H₄³⁺ as a chain with a short middle bond: a lower bound from the local energy, built term by term

An electron moves around these fixed nuclei, with positions (x, y, z) in bohr:
  1: charge 1 at (0, 0, −7.2)
  2: charge 1 at (0, 0, −2)
  3: charge 1 at (0, 0, 2)
  4: charge 1 at (0, 0, 7.2)
E is the ground-state energy. In atomic units, without the constant repulsion between the nuclei, H = −∇²/2 + V, where V is the sum over the nuclei of −(charge)/(distance from the nucleus). Write Δ for ∇².
A variational calculation with many Gaussians gives E ≈ −1.0908 (computed). The task is to prove a lower bound without a basis set.

Terms that are alike share a coefficient, and are written as sums:
  Σ is over all the nuclei
  Σ_A is over nuclei 1 and 4
  Σ_B is over nuclei 2 and 3
  Σ_K is over the pair (2, 3), 4.0 apart
  Σ_L is over the pairs (1, 2) and (4, 3), 5.2 apart
Inside a sum, a is the electron's distance from the first nucleus and b from the second. So |∇a| = 1 and Δa = 2/a, and c = ∇a·∇b is the cosine of the angle between the directions to the two nuclei. Also r² = x² + y² + z².

The local energy of φ = exp(−S) is
  W = Hφ/φ = V + ΔS/2 − |∇S|²/2.
For any state ψ, integration by parts gives ⟨ψ|H − W|ψ⟩ = ∫|∇ψ − ψ∇φ/φ|²/2 ≥ 0, so E ≥ inf W (Barta's inequality). Here S must be finite inside the region. It may have cusps, but no kink across a surface, which would add a delta function to W. W is concave in the coefficients of S, so optimizing them is a convex problem with one constraint for each configuration, and only a few constraints are active. Adding a multiple of f to S changes W at the rate Δf/2 − ∇S·∇f. It can raise the best bound by at most its coefficient times the sum of these rates, weighted by the active constraints' Lagrange multipliers. Limits are for ε → 0⁺. Where W diverges, the constraint is that its leading coefficient is not negative, and the rates are those of that coefficient. The rates use the printed coefficients. Multipliers and optimized values are only computed. The multipliers add up to 1, apart from those where W diverges, and negligible ones are left out. “Proved” means that W ≥ the bound was verified for all configurations by interval arithmetic on boxes, with 1/r as a coordinate far away, and with each pole bounded through its coefficient. Proved bounds are rounded down, and the gaps and their percentages come from the bounds and E as printed.

Start with S = α Σ_A(a) + β Σ_B(a), a product of orbitals on all the nuclei. W's poles at the nuclei must not be negative, so α ≥ 1 and β ≥ 1. But far away all the ∇a are parallel, so |∇S|² tends to at least 16, and the best bound is only −8. S needs each cusp only near its own nucleus.

Each new term comes from a scan of simple ones, with additive constants sized from the variational calculation. Every candidate in turn is added, with all the coefficients roughly optimized, and one is picked by how close its bound comes to the computed E, with a penalty for a long formula. The other candidates shown are sampled afterwards, favouring those that gain, but leaving out any that beat it or nearly tie. Pairs of the candidates shown are tried too, though some may be skipped. A pair is kept only if it looks clearly better than those tried that include the term picked and have no tiny coefficient. The search also tries dropping a term that it added earlier, or changing any additive constant in it. These tries are reported only when they are adopted.

Round 1. About 120 candidates are tried for a term γf, including these:
  f = ln(Σ(1/(10 + a²))), for which, with m for the sum, ∇m = Σ((−2a/(10 + a²)²)∇a), Δm = Σ(8a²/(10 + a²)³ − 6/(10 + a²)²) and Δf = Δm/m − |∇m|²/m².
  f = √(5 + r²), Δf = 3/√(5 + r²) − r²/((5 + r²)√(5 + r²)).
  f = ln(Σ(exp(−1.2a))), for which, with m for the sum, ∇m = Σ((−1.2 exp(−1.2a))∇a), Δm = Σ((1.44 − 2.4/a) exp(−1.2a)) and Δf = Δm/m − |∇m|²/m².
  f = ln(Σ(exp(−0.8a))), for which, with m for the sum, ∇m = Σ((−0.8 exp(−0.8a))∇a), Δm = Σ((0.64 − 1.6/a) exp(−0.8a)) and Δf = Δm/m − |∇m|²/m².
  f = Σ_A(ln(5 + a²)), Δf = Σ_A(6/(5 + a²) − 4a²/(5 + a²)²).
With all the coefficients optimized again:
  f | best γ | bound
  ln(Σ(1/(10 + a²))) | no gain (meaning under about 1% of what is left to gain)
  √(5 + r²) | −2.4 | −1.962
  ln(Σ(exp(−1.2a))) | −0.77 | −1.213
  ln(Σ(exp(−0.8a))) | −1.2 | −1.110
  Σ_A(ln(5 + a²)) | no gain
Keep ln(Σ(exp(−0.8a))), so that S = α Σ_A(a) + β Σ_B(a) + γ ln(Σ(exp(−0.8a))).
With γ = −1.25, β = 0.06 and α = 0.09, E ≥ −1.111 is proved, which leaves a gap of 0.020 to the computed E.
At the optimum, the active constraints are:
  (1) (1.65, 0, 0.18), 2.5 from nucleus 3: multiplier 0.82
  (2) (0, 0, 2.37), 0.37 from nucleus 3: multiplier 0.18

Round 2. About 110 candidates are tried for a term δf, including these:
  f = Σ_K(ln(5 + ab)), Δf = Σ_K(2a/(b(5 + ab)) + 2b/(a(5 + ab)) + 2c/(5 + ab) − a²/(5 + ab)² − b²/(5 + ab)² − 2abc/(5 + ab)²).
  f = Σ_B(ln(1 + a)), Δf = Σ_B(2/(a(1 + a)) − 1/(1 + a)²).
  f = Σ_K(ab/(5 + a + b)), Δf = Σ_K(2a/(b(5 + a + b)) + 2b/(a(5 + a + b)) + 2c/(5 + a + b) − 2a(2 + c)/(5 + a + b)² − 2b(2 + c)/(5 + a + b)² + 4ab(1 + c)/(5 + a + b)³).
  f = Σ_K(ln(a + b)), Δf = Σ_K(2/(a(a + b)) + 2/(b(a + b)) − 2(1 + c)/(a + b)²).
  f = Σ_B(√(2 + a²)), Δf = Σ_B(3/√(2 + a²) − a²/((2 + a²)√(2 + a²))).
  f = Σ_K(1/(a + b)), Δf = Σ_K(−2/(a(a + b)²) − 2/(b(a + b)²) + 4(1 + c)/(a + b)³).
With all the coefficients optimized again:
  f | rates at (1), (2) | weighted sum | best δ | bound
  Σ_K(ln(5 + ab)) | −0.097, 0.93 | 0.088 | 0.042 | −1.1073
  Σ_B(ln(1 + a)) | −0.13, 0.75 | 0.028 | 0.034 | −1.1093
  Σ_K(ab/(5 + a + b)) | −0.084, 0.70 | 0.057 | 0.12 | −1.1059
  Σ_K(ln(a + b)) | −0.065, 0.079 | −0.039 | −0.10 | −1.1071
  Σ_B(√(2 + a²)) | −0.078, −0.053 | −0.074 | −0.022 | −1.1089
  Σ_K(1/(a + b)) | 0.018, 0.0021 | 0.015 | 0.23 | −1.1074
Keep Σ_K(ab/(5 + a + b)), so that S = α Σ_A(a) + β Σ_B(a) + γ ln(Σ(exp(−0.8a))) + δ Σ_K(ab/(5 + a + b)).
With δ = 0.12, γ = −1.19, β = 0.048 and α = 0.096, E ≥ −1.1062 is proved, which leaves a gap of 0.015.
At the optimum, the active constraints are:
  (1) (1.1, 0, 2.1), 1.1 from nucleus 3: multiplier 0.64
  (2) (0.8, 0, 0), 2.2 from nuclei 2 and 3: multiplier 0.29
  (3) (0, 0, 2.2), 0.20 from nucleus 3: multiplier 0.04
  (4) (0, 0, 8.2), 1.0 from nucleus 4: multiplier 0.03

Round 3. About 110 candidates are tried for a term ηf, including these:
  f = Σ_L((a − b)³), Δf = Σ_L(−6a²/b + 30a + 6b²/a − 30b − 12ac + 12bc).
  f = ln(2 Σ_A(exp(−a)) + Σ_B(exp(−a))).
  f = Σ_K(1/(a² + b²)), Δf = Σ_K(−12/(a² + b²)² + 8a²/(a² + b²)³ + 8b²/(a² + b²)³ + 16abc/(a² + b²)³).
  f = Σ_L(1/(a² + b²)), Δf = Σ_L(−12/(a² + b²)² + 8a²/(a² + b²)³ + 8b²/(a² + b²)³ + 16abc/(a² + b²)³).
  f = Σ_L((a − b)⁴), Δf = Σ_L(8(a − b)³/a − 8(a − b)³/b + 24(1 − c)(a − b)²).
  f = Σ_A(a²/(5 + a)), Δf = Σ_A(6/(5 + a) − 6a/(5 + a)² + 2a²/(5 + a)³).
One more from the sample is left out, because its weighted sum of rates is unreliable.
With all the coefficients optimized again:
  f | rates at (1), (2), (3), (4) | weighted sum | best η | bound
  Σ_L((a − b)³) | 36, −31, −140, 65 | 10 | 0.00016 | −1.1047
  ln(2 Σ_A(exp(−a)) + Σ_B(exp(−a))) | 0.163, 0.127, −3.78, 0.301 | −0.0010 | no gain
  Σ_K(1/(a² + b²)) | 0.012, −0.041, 0.025, 0.0022 | −0.0031 | no gain
  Σ_L(1/(a² + b²)) | 0.0020, 0.00089, −0.017, 0.012 | 0.0012 | no gain
  Σ_L((a − b)⁴) | 260, −210, −700, −490 | 63 | 0.0000097 | −1.1054
  Σ_A(a²/(5 + a)) | −0.0174, 0.180, 0.139, −1.13 | 0.013 | 0.074 | −1.1052
Keep Σ_L((a − b)³), so that S = α Σ_A(a) + β Σ_B(a) + γ ln(Σ(exp(−0.8a))) + δ Σ_K(ab/(5 + a + b)) + η Σ_L((a − b)³).
With η = 0.0002, δ = 0.11, γ = −1.19, β = 0.067 and α = 0.075, E ≥ −1.105 is proved, which leaves a gap of 0.014.
At the optimum, the active constraints are:
  (1) (1.2, 0, 2.4), 1.3 from nucleus 3: multiplier 0.62
  (2) (0.5, 0, 0), 2.1 from nuclei 2 and 3: multiplier 0.35
  (3) (0, 0, 8.1), 0.90 from nucleus 4: multiplier 0.03
  (4) (ε, 0, 2), on nucleus 3: εW → β − 0.757γ + 0.444δ − 81.1η − 1 (to three digits), multiplier 0.2

Round 4. About 100 candidates are tried for a term ζf, including these:
  f = Σ_L((a − b)⁴).
  f = Σ_L(a/(a + b)), Δf = Σ_L(2/(a(a + b)) − 2(2 + c)/(a + b)² − 2a/(b(a + b)²) + 4a(1 + c)/(a + b)³).
  f = Σ_A(a²/(5 + a)).
  f = Σ_A(a²/(1 + a)), Δf = Σ_A(6/(1 + a) − 6a/(1 + a)² + 2a²/(1 + a)³).
  f = Σ_L((a − b)²/(a + b)²), Δf = Σ_L(4(a − b)/(a(a + b)²) − 4(a − b)/(b(a + b)²) + 4(1 − c)/(a + b)² − 4(a − b)²/(a(a + b)³) − 4(a − b)²/(b(a + b)³) + 12(1 + c)(a − b)²/(a + b)⁴).
With all the coefficients optimized again:
  f | rates at (1), (2), (3), (4) | weighted sum | best ζ | bound
  Σ_L((a − b)⁴) | 300, −320, −550, −560 | −55 | −0.00023 | −1.0997
  Σ_L(a/(a + b)) | 0.071, −0.039, −0.022, −0.19 | −0.0083 | −0.21 | −1.1036
  Σ_A(a²/(5 + a)) | −0.065, 0.23, −1.1, 0 | 0.0072 | no gain
  Σ_A(a²/(1 + a)) | −0.059, 0.24, −1.2, 0 | 0.011 | 0.030 | −1.1045
  Σ_L((a − b)²/(a + b)²) | 0.23, −0.057, 0.15, −0.77 | −0.027 | −0.062 | −1.1038
Keep Σ_L((a − b)⁴), so that S = α Σ_A(a) + β Σ_B(a) + γ ln(Σ(exp(−0.8a))) + δ Σ_K(ab/(5 + a + b)) + η Σ_L((a − b)³) + ζ Σ_L((a − b)⁴).
With ζ = −0.0002, η = 0.00204, δ = 0.2, γ = −1.138, β = 0.105 and α = 0.047, E ≥ −1.1 is proved, which leaves a gap of 0.0092.
At the optimum, the active constraints are:
  (1) (0.74, 0, 1.92), 0.74 from nucleus 3: multiplier 0.39
  (2) (1.8, 0, 3), 2.1 from nucleus 3: multiplier 0.36
  (3) (0.7, 0, 0), 2.1 from nuclei 2 and 3: multiplier 0.23
  (4) (0, 0, 2.17), 0.17 from nucleus 3: multiplier 0.02

Round 5. About 90 candidates are tried for a term κf, including these:
  f = Σ_B(ln(0.5 + a)), Δf = Σ_B(2/(a(0.5 + a)) − 1/(0.5 + a)²).
  f = ln(Σ(exp(−2a))), for which, with m for the sum, ∇m = Σ((−2 exp(−2a))∇a), Δm = Σ((4 − 4/a) exp(−2a)) and Δf = Δm/m − |∇m|²/m².
  f = ln(Σ(1/(3 + a)⁴)), for which, with m for the sum, ∇m = Σ((−4/(3 + a)⁵)∇a), Δm = Σ(20/(3 + a)⁶ − 8/(a(3 + a)⁵)) and Δf = Δm/m − |∇m|²/m².
  f = Σ_B(ln(1 + a)).
One more from the sample is left out, because its weighted sum of rates is unreliable.
With all the coefficients optimized again:
  f | rates at (1), (2), (3), (4) | weighted sum | best κ | bound
  Σ_B(ln(0.5 + a)) | −0.051, −0.41, 0.12, 5.9 | −0.022 | no gain
  ln(Σ(exp(−2a))) | −0.70, 1.1, 1.1, −9.6 | 0.18 | 0.0017 | −1.0996
  ln(Σ(1/(3 + a)⁴)) | −0.137, 0.472, 0.0763, −5.46 | 0.025 | 0.17 | −1.0981
  Σ_B(ln(1 + a)) | 0.0302, −0.342, 0.121, 3.57 | −0.012 | no gain
Keep ln(Σ(1/(3 + a)⁴)), so that S = α Σ_A(a) + β Σ_B(a) + γ ln(Σ(exp(−0.8a))) + δ Σ_K(ab/(5 + a + b)) + η Σ_L((a − b)³) + ζ Σ_L((a − b)⁴) + κ ln(Σ(1/(3 + a)⁴)).
With κ = 0.17, ζ = −0.00024, η = 0.0017, δ = 0.55, γ = −1.215, β = 0.058 and α = −0.002, E ≥ −1.0984 is proved, which leaves a gap of 0.0076.

In all, S = −0.002 Σ_A(a) + 0.058 Σ_B(a) − 1.215 ln(Σ(exp(−0.8a))) + 0.55 Σ_K(ab/(5 + a + b)) + 0.0017 Σ_L((a − b)³) − 0.00024 Σ_L((a − b)⁴) + 0.17 ln(Σ(1/(3 + a)⁴))
gives E ≥ −1.0984. The gap is 0.70% of the binding energy, −E.